The ground-state spin of Fe₆Mn as a vertex-sharing double cubane

Sites 1, 2, 3, 5, 6, 7 are Fe³⁺ (s = 5/2); site 4 is Mn³⁺ (s = 2). H = Σ J Sᵢ·Sⱼ over 12 bonds (model values, cm⁻¹):
J = 30 on 1–4, 2–4, 3–4, 4–5, 4–6, 4–7
J = 10 on 1–2, 1–3, 2–3, 5–6, 5–7, 6–7
Without diagonalizing, which total spin from 0 to 17 has the least energy E(S)? M is the total Sᶻ.

Bounds are rounded outwards (lower ones down, upper ones up) unless marked “about”. Differences and the percentage come from the printed bounds.

Lieb–Mattis fails on the loop 1–2–3–1, with its 3 antiferromagnetic bonds. A best collinear state turns 4 down and frustrates 1–2, 1–3, 2–3, 5–6, 5–7, 6–7, for an energy −1275 + 2×375 = −525 and |M| = 13.

S(A) sums the spins on the sites A, and a ⊗ b → c gives the sizes of two spins and of their sum. In a coupled state Sᵢ acts as gᵢS(A) (projection theorem), with g = 1 at first. Joining A to B adds the energy K times the product S(A)·S(B), where K = Σ J gᵢgⱼ over the bonds between them:
  Align S(2,3) to 5: g = 1/2, inner bonds 10×6.25 = 62.5.
  Align S(5,6) to 5: g = 1/2, inner bonds 10×6.25 = 62.5.
  S₁ with S(2,3), 5/2 ⊗ 5 → 11/2: product (35.75 − 8.75 − 30)/2 = −1.5, K = 2×10×(1/2) = 10, energy −15; g scales by (8.75 − 1.5)/35.75 = 29/143 and 114/143.
  S(5,6) with S₇, 5 ⊗ 5/2 → 11/2: product (35.75 − 30 − 8.75)/2 = −1.5, K = 2×10×(1/2) = 10, energy −15; g scales by (30 − 1.5)/35.75 = 114/143 and 29/143.
  S(1,2,3) with S(5,6,7), 11/2 ⊗ 11/2 → 11: product (132 − 35.75 − 35.75)/2 = 30.25, K = 0, energy 0; g scales by 1/2 and 1/2.
  S(1,2,3,5,6,7) with S₄, 11 ⊗ 2 → 9: product (90 − 132 − 6)/2 = −24, K = 2×30×(29/286) + 4×30×(57/286) = 30, energy −720.
So min E ≤ 2×62.5 − 2×15 − 720 = −625, with S = 9. DMRG finds nothing lower, which leaves E(9) ≤ −625. Any sector with a lower bound above that is out.

Split H − 66M into solvable pieces, whose minima add up to a lower bound. M′ is a piece's own M:
  24 S₄·S(1,2,3,5,6,7) is least at 2 ⊗ 15 → 13: 24×(−32) = −768
  2 S(1,2,3)² − 33M′ is least at spin 15/2: 2×63.75 − 33×(15/2) = −120; likewise S(5,6,7)²
  3 S(1,2,3,4)² − 33M′ is least at spin 9/2: 3×24.75 − 33×(9/2) = −74.25; likewise S(4,5,6,7)²
Bonds in several pieces get their full J: 6 + 4 = 10 on 1–2; 24 + 6 = 30 on 1–4 (and bonds equivalent by symmetry). The pieces' fields total 2×33 = 66 on every site. Subtract the squares' s(s+1) terms, 298.5. The sum is −768 − 2×120 − 2×74.25 − 298.5 = −1455, so at M = S, E(S) ≥ −1455 + 66S. That reaches −625 at S ≈ 12.58, and excludes S ≥ 13.

A moment bound minimizes ⟨H⟩ requiring only ⟨O†O⟩ ≥ 0 for spin polynomials O of a given degree (at degree 3, scalars and vectors on connected sites), and that S² acts as S(S+1) in the moments used. Optimality adds two facts about a sector's lowest state: ⟨[H, Sᵢ·Sⱼ×Sₖ]⟩ = 0, and ⟨[O, [H, O]]⟩ ≥ 0 for O = Σ c Sᵢ·Sⱼ. Certified bounds on E(S) (costs are for S = 9), with a dash where one wasn't run:
S | multiplets | degree 1 (3 moments, <0.1 s) ≥ | degree 2 (19, <0.1 s) ≥ | + optimality (19, <0.1 s) ≥ | + degree 3 (62, 0.2 s) ≥ | trial ≤
0 | 475 | −427.51 | – | – | – | –
1 | 1365 | −509.11 | – | – | – | –
2 | 2085 | −562.51 | – | – | – | –
3 | 2555 | −609.64 | – | – | – | –
4 | 2745 | −651.37 | −562.85 | – | – | –
5 | 2675 | −687.92 | −585.36 | – | – | –
6 | 2400 | −719.37 | −602.85 | – | – | –
7 | 1995 | −745.76 | −615.34 | – | – | –
8 | 1540 | −767.12 | −622.81 | −622.81 | −622.51 | −619.99
9 | 1105 | −783.45 | −625.26 | −625.26 | −625.01 | −625.00
10 | 735 | −794.77 | −622.70 | −622.70 | −622.51 | −619.99
11 | 450 | −801.07 | −615.14 | – | – | –
12 | 251 | −802.36 | −602.57 | – | – | –
The spins not listed are already excluded.

Degree 1 removes S = 0 to 3; degree 2 removes S = 4 to 8, 10, 11 and 12. E(9) is enclosed to 0.01 cm⁻¹ (0.0016% of 625). So the ground state has S = 9, and not the collinear 13. The lowest level of another spin lies between −622.51 + 625 = 2.49 and −619.99 + 625.01 = 5.02 cm⁻¹ higher. In H − hM, no higher spin crosses before h = −622.51 + 625 = 2.49 cm⁻¹, about 2.7 T at g = 2 (0.9337 cm⁻¹ per tesla).

Uncertified mean ⟨Sᶻᵢ⟩ at M = S = 9 in the last relaxation (trial state in brackets): 1.80 (1.80) on {1,2,3,5,6,7}, −1.80 (−1.80) on {4}.